A ring of 22 squares around 1/4 of a flux quantum

· · · A B · ·
· C D E F G ·
H I ○ ○ J K L
M ○ ○ N O · ·
P Q ○ R S · ·
· T U V · · ·

A flux f = 1/4 threads the hole ○, and the lettered unit squares are field-free, with Neumann walls. Bound the lowest eigenvalue λ₁ of the continuum magnetic Laplacian.

Bounds, including those on the difference between two levels, are rounded outwards (lower ones down, upper ones up). Gaps and that difference come from the printed bounds.

For an upper bound, let ψ have constant modulus, and let its phase change only across the strips from the hole to the outside: D, M and U of length 1; AE, CI, HI, NO, PQ, QT and RS of length 2; JKL and NRV of length 3. They cross at right angles in I, N, Q and R, and add like resistors, to Σ1/length = 43/6, so λ₁ ≤ (π/2)²/(22×43/6) ≤ 0.0157.

From below, split ψ into its means on the squares and a remainder, which costs at least π². That gives 1/λ₁ ≤ 1/a + 1/π², where a is the lowest level of the squares' graph Laplacian, with the phase π/2 on TU. Less 0.00757, that matrix has these Gaussian pivots:

square | neighbours | diagonal | pivot
A | B E | 1.99243 | 1.992
B | A F | 1.99243 | 1.491
C | D I | 1.99243 | 1.992
D | C E | 1.99243 | 1.491
E | A D F | 2.99243 | 1.651
F | B E G J | 3.99243 | 2.239
G | F K | 1.99243 | 1.546
H | I M | 1.99243 | 1.992
I | C H | 1.99243 | 0.708
J | F K O | 2.99243 | 2.382
K | G J L | 2.99243 | 1.620
L | K | 0.99243 | 0.375
M | H P | 1.99243 | 1.107
N | O R | 1.99243 | 1.992
O | J N S | 2.99243 | 1.559
P | M Q | 1.99243 | 1.077
Q | P T | 1.99243 | 1.064
R | N S V | 2.99243 | 2.326
S | O R | 1.99243 | 0.579
T | Q U | 1.99243 | 1.035
U | T V | 1.99243 | 1.027
V | R U | 1.99243 | 5.2×10⁻⁵

All 22 are positive, so a > 0.00757 and λ₁ ≥ 0.00756. On Crouzeix–Raviart triangles of diameter h:

h | edges | Liu's bound | linear Ritz | gap/Ritz | time
1 | 151 | 0.0089 | 0.0120 | 26% | 10 ms
1/2 | 566 | 0.0096 | 0.0109 | 12% | 30 ms
1/4 | 2188 | 0.00993 | 0.01043 | 4.8% | 50 ms
1/8 | 8600 | 0.01007 | 0.01027 | 1.9% | 0.2 s

Given Liu's bound on a higher level, Lehmann–Goerisch with quartic elements encloses two.

f | graph bound | given | λ₁ | λ₂ | strips' bound
1/12 | 0.000856 | λ₃ ≥ 0.205 | 0.001147 to 0.001148 | 0.1351 to 0.1352 | π²/5676 ≤ 0.00174
1/6 | 0.00339 | λ₃ ≥ 0.228 | 0.004567 to 0.004568 | 0.1164 to 0.1165 | π²/1419 ≤ 0.00696
1/4 | 0.00756 | λ₃ ≥ 0.254 | 0.01016 to 0.01017 | 0.09702 to 0.09703 | 3π²/1892 ≤ 0.0157
1/3 | 0.0130 | λ₃ ≥ 0.281 | 0.01768 to 0.01769 | 0.07911 to 0.07912 | 4π²/1419 ≤ 0.0279
5/12 | 0.0191 | λ₃ ≥ 0.305 | 0.02618 to 0.02619 | 0.06423 to 0.06424 | 25π²/5676 ≤ 0.0435
1/2 | 0.0226 | λ₃ ≥ 0.317 | 0.03125 to 0.03127 | 0.05700 to 0.05702 | 3π²/473 ≤ 0.0626

At f = 1/2 they avoid crossing by 0.0257 to 0.0258, and the lower quartic state has these probabilities, in percent and uncertified:

   ·    ·    ·  6.8  7.3    ·    ·
   ·  2.8  4.4  6.3  7.4  7.9    ·
 0.9  1.7    ○    ○  7.3  8.0  8.4
 0.2    ○    ○  6.1  6.5    ·    ·
<0.1  0.3    ○  5.1  5.8    ·    ·
   ·  0.9  2.2  3.7    ·    ·    ·